Building the Kantorovich potential of four electrons on 8 sites of a simple cubic lattice

A finite lattice model has four electrons, at most one per site. The sites are A (1,1,0), B (1,0,1), C (2,0,1), D (1,1,1), E (2,1,1), F (0,0,2), G (1,0,2), H (2,0,2). The Coulomb pair energy 100/r is rounded to w = 100, 71, 58, 50, 45, 41 at squared distances r² = 1, 2, 3, 4, 5, 6. The mean occupations are ρ = A 0.6, B 0.55, C 0.45, D 0.35, E 0.45, F 0.45, G 0.55, H 0.6. A plan is a mixture of configurations (lists of occupied sites) with these means, and V is the least mean repulsion of any plan. No quantum state with these occupations has less.

The pair energies are
   B   C   D   E  F   G   H
A 71  58 100  71 41  45  41
B    100 100  71 71 100  71
C         71 100 45  71 100
D            100 58  71  58
E                41  58  71
F                   100  50
G                       100

Given any potential u on the sites, call a configuration's repulsion minus its sum of u its net energy. If c is the lowest of the 70 net energies, averaging gives V ≥ c + Σ u_i ρ_i. Start from u = 0. The lowest configuration is AEFH, so V ≥ c = 71 + 41 + 41 + 41 + 71 + 50 = 315.

If every lowest configuration has at most k electrons in a set S, but ρ(S) > k, raising u on S by δ gains δ(ρ(S) − k), until a fuller configuration ties. Each step scans many sets for an S with a large gain. It lists the configurations that are lowest, then one that ties with them soonest and its present net energy.
1. S = BCDEGH has ρ = 2.95 but gets 2 from AEFH. BEFH has 3 there, at 375, so δ = 60. Now u = (0, 60, 60, 60, 60, 0, 60, 60), c = 195, V ≥ 372.
2. S = BCG has ρ = 1.55 but gets at most 1 from AEFH, BEFH. ACEG has 2 there, at 403 − 60 − 60 − 60 = 223, so δ = 28. Now u = (0, 88, 88, 60, 60, 0, 88, 60), c = 167, V ≥ 387.4.
3. S = ABD has ρ = 1.5 but gets 1 from ACEG, BEFH. ABEG has 2 there, at 416 − 88 − 60 − 88 = 180, so δ = 13. Now u = (13, 101, 88, 73, 60, 0, 88, 60), c = 154, V ≥ 393.9.
4. S = AFGH has ρ = 2.2 but gets 2 from ABEG, ACDG, ACEG, BEFH. AEGH has 3 there, at 386 − 13 − 60 − 88 − 60 = 165, so δ = 11. Now u = (24, 101, 88, 73, 60, 11, 99, 71), c = 132, V ≥ 396.1.
5. S = AF has ρ = 1.05 but gets 1 from ABEG, ACDG, ACEG, AEGH, BEFH. ABFH has 2 there, at 345 − 24 − 101 − 11 − 71 = 138, so δ = 6. Now u = (30, 101, 88, 73, 60, 17, 99, 71), c = 126, V ≥ 396.4.
6. S = BCGH has ρ = 2.15 but gets 2 from ABEG, ABFH, ACDG, ACEG, ACFG, AEGH, BEFH. ABCG has 3 there, at 445 − 30 − 101 − 88 − 99 = 127, so δ = 1. Now u = (30, 102, 89, 73, 60, 17, 100, 72), c = 124, V ≥ 396.55.

The lowest configurations can now be mixed into ρ, and such a plan attains the bound:
probability | configuration | repulsion | sum of u
0.4 | BEFH | 71 + 71 + 71 + 41 + 71 + 50 = 375 | 251
0.35 | ACDG | 58 + 100 + 45 + 71 + 71 + 71 = 416 | 292
0.05 | ABCG | 71 + 58 + 45 + 100 + 100 + 71 = 445 | 321
0.05 | ABFH | 71 + 41 + 41 + 71 + 71 + 50 = 345 | 221
0.05 | ABGH | 71 + 45 + 41 + 100 + 71 + 100 = 428 | 304
0.05 | ACGH | 58 + 45 + 41 + 71 + 100 + 100 = 415 | 291
0.05 | AEGH | 71 + 45 + 41 + 58 + 71 + 100 = 386 | 262
Hence V = 0.4·375 + 0.35·416 + 0.05·445 + 0.05·345 + 0.05·428 + 0.05·415 + 0.05·386 = 396.55, which is 105.14 below the mean field, Σ_{i<j} w_ij ρ_i ρ_j ≈ 501.69. Relative to that 105.14, the gap was 78% initially, 23% after step 1, 2.5% after step 3 and 0.14% after step 5.